Stretching zero-point energy of 1-fluoro-2-iodoethane

Consider the 7 bonds of 1-fluoro-2-iodoethane (SMILES FCCI), with the dihedral I–C–C–F near 180°, leaving out all other motion: 1 is C–F (1.383 Å, a = 2.02 Å⁻¹); 2 is C–C (1.516 Å, a = 1.79 Å⁻¹); 3 is C–I (2.179 Å, a = 1.42 Å⁻¹); 4 and 5 are C–H (1.103 Å, a = 1.95 Å⁻¹); 6 and 7 are C–H (1.097 Å, a = 1.94 Å⁻¹). With Δrᵢ a bond's extension and aᵢ its Morse parameter, let xᵢ = aᵢΔrᵢ ∈ ℝ, pᵢ = −i∂/∂xᵢ and yᵢ = 1 − exp(−xᵢ). Wilson's kinetic matrix and B3LYP/def2-SVP force constants, rounded and without couplings under 0.4%, give symmetric matrices g and f. In cm⁻¹, H = p·gp + y·fy, with

p·gp = 9.35p₁² + 9p₂² + 3.1p₃² + 68.9(p₄² + p₅²) + 68.2(p₆² + p₇²) − 3.2p₁p₂ − 3.6(p₁p₄ + p₁p₅ + p₂p₆ + p₂p₇ + p₆p₇) − 2.5p₂p₃ − 3.5(p₂p₄ + p₂p₅) − 2.2(p₃p₆ + p₃p₇) − 3.4p₄p₅,
y·fy = 35200y₁² + 36100y₂² + 26900y₃² + 34600(y₄² + y₅²) + 36500(y₆² + y₇²) + 5900y₁y₂ + 450y₁y₃ + 2700(y₁y₄ + y₁y₅) + 2200y₂y₃ + 980(y₂y₄ + y₂y₅) + 740(y₂y₆ + y₂y₇) + 520y₄y₅.

Bound its lowest eigenvalue E. All claims are about this model, not about experiment.

Bounds, including any figure marked "at least", are rounded outwards (lower ones down, upper ones up); within lower bounds, ε and d·η/2 are rounded up, and the bonds' energies down. The percentages below come from the printed numbers.

Uncoupled, each bond would be a Morse oscillator with energy √(gᵢᵢfᵢᵢ) − gᵢᵢ/4, in all 571.352 + 567.750 + 287.998 + 2·1526.776 + 2·1560.702 = 7602.056. Since |2gᵢⱼpᵢpⱼ| ≤ ε(gᵢᵢpᵢ² + gⱼⱼpⱼ²) for ε = |gᵢⱼ|/√(gᵢᵢgⱼⱼ), and likewise for f, paying for the cross terms leaves the shares (0.683, 0.3, 0.611, 0.833, 0.833, 0.824, 0.824) of the gᵢᵢ and (0.831, 0.831, 0.956, 0.939, 0.939, 0.989, 0.989) of the fᵢᵢ. So E ≥ 430.6 + 283.92 + 220.22 + 2·1351.18 + 2·1410.24 = 6457.58, and with one quantum in bond 3 the next level is at least 6895.2.

Completing a square with any vector field F(x) gives p·gp ≥ div F − F·g⁻¹F. Take F = N(y − η) for a matrix N with diagonal d, so that div F = Σdᵢ(1 − yᵢ), and put η = f⁻¹d/2. What remains is a quadratic form, and

E ≥ tr N − d·η/2 whenever f − Nᵀg⁻¹N ⪰ 0.

For N = diag(489.4, 365.5, 179.7, 1464.1, 1464.1, 1478.7, 1478.7) that matrix has the pivots 8310, 19100, 15200, 2660, 2000, 2630, 8.35, and E ≥ 6920.2 − 62.46. The choice N = √(gf) makes the matrix vanish. Its trace is half the sum of the harmonic frequencies 551.2, 1067.9, 1186.2, 3057.4, 3114.1, 3115.0, 3196.9, which before their rounding is at least 7644.37. It has d = (564.93, 557.78, 282.21, 1542.65, 1542.65, 1577.08, 1577.08) and η = (0.00581, 0.00607, 0.00495, 0.0218, 0.0218, 0.0215, 0.0215), whose unrounded values give d·η/2 ≤ 71.66.

From above, take the product of exp(−bᵢ(1 − mᵢ)xᵢ + bᵢyᵢ), with b = (61.36, 63.33, 93.15, 22.41, 22.41, 23.13, 23.13) and means ⟨y⟩ = m = (0.00592, 0.00622, 0.00506, 0.0218, 0.0218, 0.0215, 0.0215). Its energy is 3765.96 (kinetic) + 3766.44 (variances) + 71.66 (m·fm). Ritz's method multiplies it by polynomials in y. Each distance below is to the best opposite bound, 7572.71 or 7572.82, relative to the anharmonic correction 71.66.

method | bound | distance | time
N diagonal | ≥ 6857.74 | 998% | 40 ms
N on bonds that meet (31 entries) | ≥ 7566.6 | 8.7% | 60 ms
N full (49 entries) | ≥ 7572.71 | 0.15% | 20 ms
degree 0 (1 function) | ≤ 7604.1 | 44% | 50 ms
degree 2 (36 functions) | ≤ 7574.0 | 1.8% | 50 ms
degree 4 (330 functions) | ≤ 7572.86 | 0.21% | 80 ms
degree 6 (1716 functions) | ≤ 7572.83 | 0.17% | 100 ms
degree 8 (6435 functions) | ≤ 7572.82 | 0.15% | 400 ms

Temple's inequality cannot start, since 6895.2 is 678 below the trial energy. So 7572.71 ≤ E ≤ 7572.82 for 1-fluoro-2-iodoethane, and the uncoupled value is too high by at least 29.

Forcing some entries of N to zero, and maximizing its trace again, shows what the 5 kinds of pair with the largest |NᵢⱼNⱼᵢ| are worth; the loss is the fall in the lower bound. Couplings are relative to the geometric mean of the diagonal, and the correlation of the y's is the Ritz state's.

pairs | bonds | in g | in f | correlation | loss
(2,3) | C–C, C–I | −0.237 | 0.035 | −0.135 | 85
(1,2) | C–F, C–C | −0.174 | 0.083 | −0.131 | 55
(2,6) (2,7) | C–C, C–H | −0.073 | 0.010 | −0.037 | 76
(2,4) (2,5) | C–C, C–H | −0.070 | 0.014 | −0.036 | 72
(6,7) | C–H, C–H | −0.026 | 0 | −0.013 | 41

For other masses, recalculate the full N, and the Ritz value at degree 8 with b and m adapted to the new g. A deuteron on bond 4 makes g₄₄ = 37.12 and 7167.39 ≤ E ≤ 7167.51. A deuteron on bond 6 makes g₆₆ = 36.75 and 7159.05 ≤ E ≤ 7159.16. In this model deuterium therefore prefers bond 6 (C–H), by at least 8.2 cm⁻¹.

Gaps and ratios use the printed bounds unless stated. Intermediate decimals and uncertified values are each rounded from full precision. The final lower bound is that of the full N, kept to eight decimals.